The Jordan–Wigner solution of an XY model with three-spin terms on an open chain of four sites

Each site has a spin ½ with Pauli matrices X, Y, Z, and a string is a product of these. Enclose the lowest eigenvalue E₀ of
  (a) H = −X₁X₂ − X₂X₃ − 2X₃X₄ − Y₁Y₂ − Y₂Y₃ − Y₃Y₄ − X₁Z₂X₃ − X₂Z₃X₄
  (b) H = −X₁X₂ − 2X₂X₃ − X₃X₄ − 2Y₁Y₂ − Y₂Y₃ − 2Y₃Y₄ − X₁Z₂X₃ − X₂Z₃X₄
  (c) H = −3X₁X₂ − 3X₂X₃ − 3X₃X₄ − 3Y₁Y₂ − 3Y₂Y₃ − 3Y₃Y₄ − X₁Z₂X₃ − X₂Z₃X₄

Bounds, including intermediate ones, are rounded outwards (lower ones down, upper ones up). Percentages come from the rounded numbers as printed.

(a) Let aⱼ = Z₁⋯Zⱼ₋₁Xⱼ and bⱼ = Z₁⋯Zⱼ₋₁Yⱼ, which all anticommute and square to 1. Then X₁X₂ = ia₂b₁, X₂X₃ = ia₃b₂, X₃X₄ = ia₄b₃, Y₁Y₂ = ia₁b₂, Y₂Y₃ = ia₂b₃, Y₃Y₄ = ia₃b₄, X₁Z₂X₃ = ia₃b₁, X₂Z₃X₄ = ia₄b₂. So H = Σ Mⱼₖ iaⱼbₖ. Rotating the a's and the b's separately makes M diagonal, so the levels are Σ ±ε over its singular values ε.

Here M = [[0, −1, 0, 0], [−1, 0, −1, 0], [−1, −1, 0, −1], [0, −1, −2, 0]] and MMᵀ = [[1, 0, 1, 1], [0, 2, 1, 2], [1, 1, 3, 1], [1, 2, 1, 5]], with characteristic polynomial x⁴ − 11x³ + 33x² − 30x + 4. Its roots x = ε² give
  0.4 < ε < 0.41, where it goes from about 0.00040 to −0.16
  1.16 < ε < 1.17, where it goes from about −0.14 to 0.066
  1.64 < ε < 1.65, where it goes from about 0.34 to −0.11
  2.6 < ε < 2.61, where it goes from about −0.58 to 7.1
The lowest level is at least −0.41 − 1.17 − 1.65 − 2.61 = −5.84 and at most −5.800.

So −5.840 ≤ E₀ ≤ −5.800, and the gap 2ε to the next level is at least 0.8. The term-by-term bound, −9, is 54% deeper than this lower bound.

(b) Here M = [[0, −2, 0, 0], [−1, 0, −1, 0], [−1, −2, 0, −2], [0, −1, −1, 0]] and MMᵀ = [[4, 0, 4, 2], [0, 2, 1, 1], [4, 1, 9, 2], [2, 1, 2, 2]], with characteristic polynomial x⁴ − 17x³ + 66x² − 81x + 16. Its roots x = ε² give
  0.49 < ε < 0.5, where it goes from about 0.12 to −0.39
  1.52 < ε < 1.53, where it goes from about −0.0017 to 0.012
  1.53 < ε < 1.54, where it goes from about 0.012 to −0.012
  3.47 < ε < 3.48, where it goes from about −48 to 30
The lowest level is at least −0.5 − 1.53 − 1.54 − 3.48 = −7.05 and at most −7.010.

So −7.050 ≤ E₀ ≤ −7.010, and the gap 2ε to the next level is at least 0.98. The term-by-term bound, −11, is 56% deeper than this lower bound.

(c) Here M = [[0, −3, 0, 0], [−3, 0, −3, 0], [−1, −3, 0, −3], [0, −1, −3, 0]] and MMᵀ = [[9, 0, 9, 3], [0, 18, 3, 9], [9, 3, 19, 3], [3, 9, 3, 10]], with characteristic polynomial x⁴ − 56x³ + 946x² − 4869x + 6561. Its roots x = ε² give
  1.45 < ε < 1.46, where it goes from about 4.8 to −41
  2.34 < ε < 2.35, where it goes from about −31 to 21
  4.45 < ε < 4.46, where it goes from about 20 to −178
  5.34 < ε < 5.35, where it goes from about −337 to 234
The lowest level is at least −1.46 − 2.35 − 4.46 − 5.35 = −13.62 and at most −13.580.

So −13.620 ≤ E₀ ≤ −13.580, and the gap 2ε to the next level is at least 2.9. The term-by-term bound, −20, is 47% deeper than this lower bound.